An electron in a disc with a magnetic field: hypervirial bounds

In effective atomic units, H = ½(−i∇ + A)² acts in the 2D continuum region r < 1.5, with ψ = 0 at r = 1.5. The vector potential A_φ = ½r describes a uniform field B = 1. States go as e^(imφ). Use moments of the density to locate E, the lowest level with m = −1, and its force on the wall at r = R = 1.5, meaning −∂E/∂R at fixed potential. Levels are counted within that sector.

Bounds, including intermediate ones, are rounded outwards (lower ones down, upper ones up), and the e at which the search starts is rounded down. Gaps come from the printed numbers.

Here ½(m/r + A_φ)² = 0.5/r² − 0.5 + 0.125r². With r = 1.5x and e = 4.5E, u = √r × (radial function) obeys −u″ + Qu = eu, where Q = (3/4)/x² − 9/4 + (81/64)x². Let ∫u² dx = 1 and w = u′(1)². For g(0) = 0, the commutator with g∂ + ∂g gives ⟨Dg⟩ = g(1)w, where Dg = ½g‴ + 2(e − Q)g′ − Q′g. So
  g = x: w = 2e + 9/2 − (81/16)⟨x²⟩
  g = x²: w = 4e⟨x⟩ − (3/2)⟨1/x⟩ + 9⟨x⟩ − (243/32)⟨x³⟩
  g = x³: w = 6e⟨x²⟩ + (27/2)⟨x²⟩ − (81/8)⟨x⁴⟩
  g = x⁴: w = 8e⟨x³⟩ + (15/2)⟨x⟩ + 18⟨x³⟩ − (405/32)⟨x⁵⟩
  g = x⁵: w = 10e⟨x⁴⟩ + 24⟨x²⟩ + (45/2)⟨x⁴⟩ − (243/16)⟨x⁶⟩
  g = x⁶: w = 12e⟨x⁵⟩ + (105/2)⟨x³⟩ + 27⟨x⁵⟩ − (567/32)⟨x⁷⟩
  g = x⁷: w = 14e⟨x⁶⟩ + 96⟨x⁴⟩ + (63/2)⟨x⁶⟩ − (81/4)⟨x⁸⟩
  g = x⁸: w = 16e⟨x⁷⟩ + (315/2)⟨x⁵⟩ + 36⟨x⁷⟩ − (729/32)⟨x⁹⟩
If Dg > 0 inside and g(1) ≤ 0, the two sides have opposite signs, so no level has that e. Dg is linear in e, so checking two energies excludes all between. The windows below are placed knowing the levels, from local-energy bounds.

Since −0.5 + 0.125r² ≥ −0.5, and the lowest level without it is at least 3.262, E ≥ 2.762. The search therefore starts at e = 12.

g = 38x + 440x³ − 1549x⁴ − 123x⁵ + 4117x⁶ − 4210x⁷ + 1287x⁸ has g(1) = 0 and
  x·Dg = e(76x + 2640x³ − 12392x⁴ − 1230x⁵ + 49404x⁶ − 58940x⁷ + 20592x⁸) + 171x − (23235/2)x² + (22365/8)x³ + (376521/2)x⁴ − (822765/2)x⁵ + (10670913/32)x⁶ − (2091951/16)x⁷ − (851715/32)x⁸ + (170505/2)x⁹ − (938223/32)x¹⁰.
At e = 12 that is 1083x − (23235/2)x² + (275805/8)x³ + (79113/2)x⁴ − (852285/2)x⁵ + (29642049/32)x⁶ − (13408431/16)x⁷ + (7055613/32)x⁸ + (170505/2)x⁹ − (938223/32)x¹⁰, which stays above 1.4x on 0 < x < 1, coming closest near x = 0.25.
At e = 12.5 that is 1121x − (23235/2)x² + (286365/8)x³ + (66721/2)x⁴ − (853515/2)x⁵ + (30432513/32)x⁶ − (13879951/16)x⁷ + (7385085/32)x⁸ + (170505/2)x⁹ − (938223/32)x¹⁰, which stays above 0.72x on 0 < x < 1, coming closest near x = 0.53.
This excludes 12 ≤ e ≤ 12.5.

g = x − x² − 144x³ + 676x⁴ − 1154x⁵ + 853x⁶ − 231x⁷ has g(1) = 0 and
  x·Dg = e(2x − 4x² − 864x³ + 5408x⁴ − 11540x⁵ + 10236x⁶ − 3234x⁷) + 3/2 + (9/2)x + 5061x² − (474321/16)x³ + (1822659/32)x⁴ − 46683x⁵ + (115803/8)x⁶ + (81999/8)x⁷ − (483651/32)x⁸ + (18711/4)x⁹.
At e = 21 that is 3/2 + (93/2)x + 4977x² − (764625/16)x³ + (5456835/32)x⁴ − 289023x⁵ + (1835451/8)x⁶ − (461313/8)x⁷ − (483651/32)x⁸ + (18711/4)x⁹, which stays above 0.2 on 0 < x < 1, coming closest near x = 0.38.
At e = 28 that is 3/2 + (121/2)x + 4949x² − (861393/16)x³ + (6668227/32)x⁴ − 369803x⁵ + (2408667/8)x⁶ − (642417/8)x⁷ − (483651/32)x⁸ + (18711/4)x⁹, which stays above 0.9 on 0 < x < 1, coming closest near x = 0.76.
This excludes 21 ≤ e ≤ 28.

Local-energy bounds show that the lowest level is the only one between e = 12.5 and 21, with the next Δ ≈ 34.5 higher. For each degree of g, linear programs extend chains of excluded windows inwards from those two values until the steps become small, each aimed part of the way to the known level and checked exactly. On what is left, any g with g(1) = 1 puts w between the extremes of Dg.
degree | new windows | e ≥ | e ≤ | gap/Δ | w ≥ | w ≤ | seconds
4 | 0 | 12.5 | 21.0 | 0.25 | 27 | 45 | 0.06
6 | 0 | 12.5 | 21.0 | 0.25 | 27 | 45 | 0.08
8 | 13 | 12.62 | 13.30 | 0.020 | 28.0 | 29.5 | 0.3
10 | 21 | 12.828 | 12.864 | 0.0010 | 28.482 | 28.551 | 0.6
12 | 13 | 12.8470 | 12.8534 | 1.9e-4 | 28.519 | 28.532 | 0.6
14 | 6 | 12.8489 | 12.8529 | 1.2e-4 | 28.5227 | 28.5305 | 0.5
16 | 8 | 12.8509 | 12.8526 | 4.9e-5 | 28.5266 | 28.5299 | 0.7
The best of these give 2.85575 ≤ E ≤ 2.85614, and the force w/(2R³) = w/6.75 lies between 4.22616 and 4.22666.

The eigenfunction has e ≈ 12.85, ⟨x⟩ ≈ 0.5502 and ⟨x²⟩ ≈ 0.3309 (uncertified), so the first relation reads w ≈ 25.70 + 4.50 − 1.68 ≈ 28.5.